An electron and a repulsive charge in a disc with a magnetic field: Temple and Lehmann bounds

In effective atomic units, H = ½(−i∇ + A)² + 1/r acts in the 2D continuum region r < 1.5, with ψ = 0 at r = 1.5. The vector potential A_φ = ½r describes a uniform field B = 1. States go as e^(imφ). Enclose E, the lowest level with m = 0. Levels are counted within that sector.

Bounds, including intermediate ones, are rounded outwards (lower ones down, upper ones up). Gaps and percentages come from the printed numbers.

If E < ρ ≤ E₂, the second level, then (H − E)(H − ρ) ≥ 0. That gives Temple's E ≥ ⟨H⟩ − variance/(ρ − ⟨H⟩) whenever ⟨H⟩ < ρ. Here ½(m/r + A_φ)² = 0.125r². Since 1/r + 0.125r² ≥ 91/96, and the second level without it is at least 6.771, E₂ ≥ 7.718. Rounding down, take ρ = 7.7.

Put r = 1.5x and write the radial function as f(x). On 0 < x < 1,
  Hf = [−64x f″ − 64f′ + (192 + 81x³)f]/(288x).
The measure is x dx, and f needs f(1) = 0. In two dimensions ⟨H²⟩ diverges without the cusp f′(0) = 3f(0), so that is imposed too. The first three basis functions are
  f₁ = 1 + 3x − 4x²,  Hf₁ = 50/9 − (8/3)x + (9/32)x² + (27/32)x³ − (9/8)x⁴
  f₂ = x² − x³,  Hf₂ = −8/9 + (8/3)x − (2/3)x² + (9/32)x⁴ − (9/32)x⁵
  f₃ = x³ − x⁴,  Hf₃ = −2x + (38/9)x² − (2/3)x³ + (9/32)x⁵ − (9/32)x⁶
i, j | ⟨fᵢ, fⱼ⟩ | ⟨fᵢ, Hfⱼ⟩ | ⟨Hfᵢ, Hfⱼ⟩
1, 1 | 37/60 | 83669/40320 | 2213447/286720
1, 2 | 23/420 | 15727/80640 | 5498329/5677056
2, 2 | 1/168 | 263/8960 | 11140271/42577920
1, 3 | 1/30 | 15233/120960 | 6727291/7983360
2, 3 | 1/252 | 7493/332640 | 73177451/276756480
3, 3 | 1/360 | 3601/190080 | ≈0.296610069

Alone, f₁ has ⟨H⟩ = 83669/24864 ≈ 3.365 and variance 1.195. Subtracting 1.195/4.335 ≈ 0.276 gives E ≥ 3.089.
The 2×2 secular equation ε² − 13.5353ε + 34.0516 ≈ 0 has roots 3.3399 and 10.196 (rounded up), so E ≤ 3.3399. Lehmann's vector, which maximizes the Temple bound, is near
  f = f₁ − 2f₂ = 1 + 3x − 6x² + 2x³,
  Hf = 22/3 − 8x + (155/96)x² + (27/32)x³ − (27/16)x⁴ + (9/16)x⁵,
with ⟨H⟩ = 18983/5664 ≈ 3.3515 and variance 0.37640. Subtracting 0.37640/4.3485 ≈ 0.0866 gives E ≥ 3.2649.
The 3×3 secular equation ε³ − 35.95988ε² + 331.5076ε − 740.8772 ≈ 0 has roots 3.3204, 9.7470 and 22.893 (rounded up), so E ≤ 3.3204. Lehmann's vector is near
  f = 3f₁ + 7f₂ − 11f₃ = 3 + 9x − 5x² − 18x³ + 11x⁴,
  Hf = 94/9 + (98/3)x − (14477/288)x² + (947/96)x³ − (45/32)x⁴ − (81/16)x⁵ + (99/32)x⁶,
with ⟨H⟩ ≈ 3.320684 and variance 0.008122. Subtracting 0.008122/4.379 ≈ 0.001855 gives E ≥ 3.31882.

More polynomials close the gap, which is given relative to Δ = E₂ − E ≈ 6.23:
functions | Ritz upper | Temple with Ritz's vector | Lehmann lower | gap/Δ | seconds
1 | 3.37 | 3.08 | 3.08 | 0.047 | 0.001
2 | 3.340 | 3.224 | 3.270 | 0.011 | 0.002
3 | 3.3204 | 3.3168 | 3.3188 | 2.6e-4 | 0.004
4 | 3.32022 | 3.31957 | 3.31986 | 5.8e-5 | 0.005
6 | 3.32018620 | 3.32018549 | 3.32018583 | 5.9e-8 | 0.009

The lower bound that each floor gives, with three functions (the last is min Hψ/ψ for a polynomial with one node):
floor | ρ | Lehmann
potential's minimum | 7.718 | 3.31888
local energy | 9.54 | 3.31966
At ρ = 7.7, raising the lower bound from 3.3188 to 3.32018583 closes 87% of the 3-function gap.

Local-energy bounds on the same level with ∂ψ/∂r = −σψ at r = 1.5:
σ | lower | upper
0 | 1.3028 | 1.3029
0.7 | 1.7948 | 1.7949
7 | 2.9244 | 2.9245
∞ (ψ = 0) | 3.3201 | 3.3202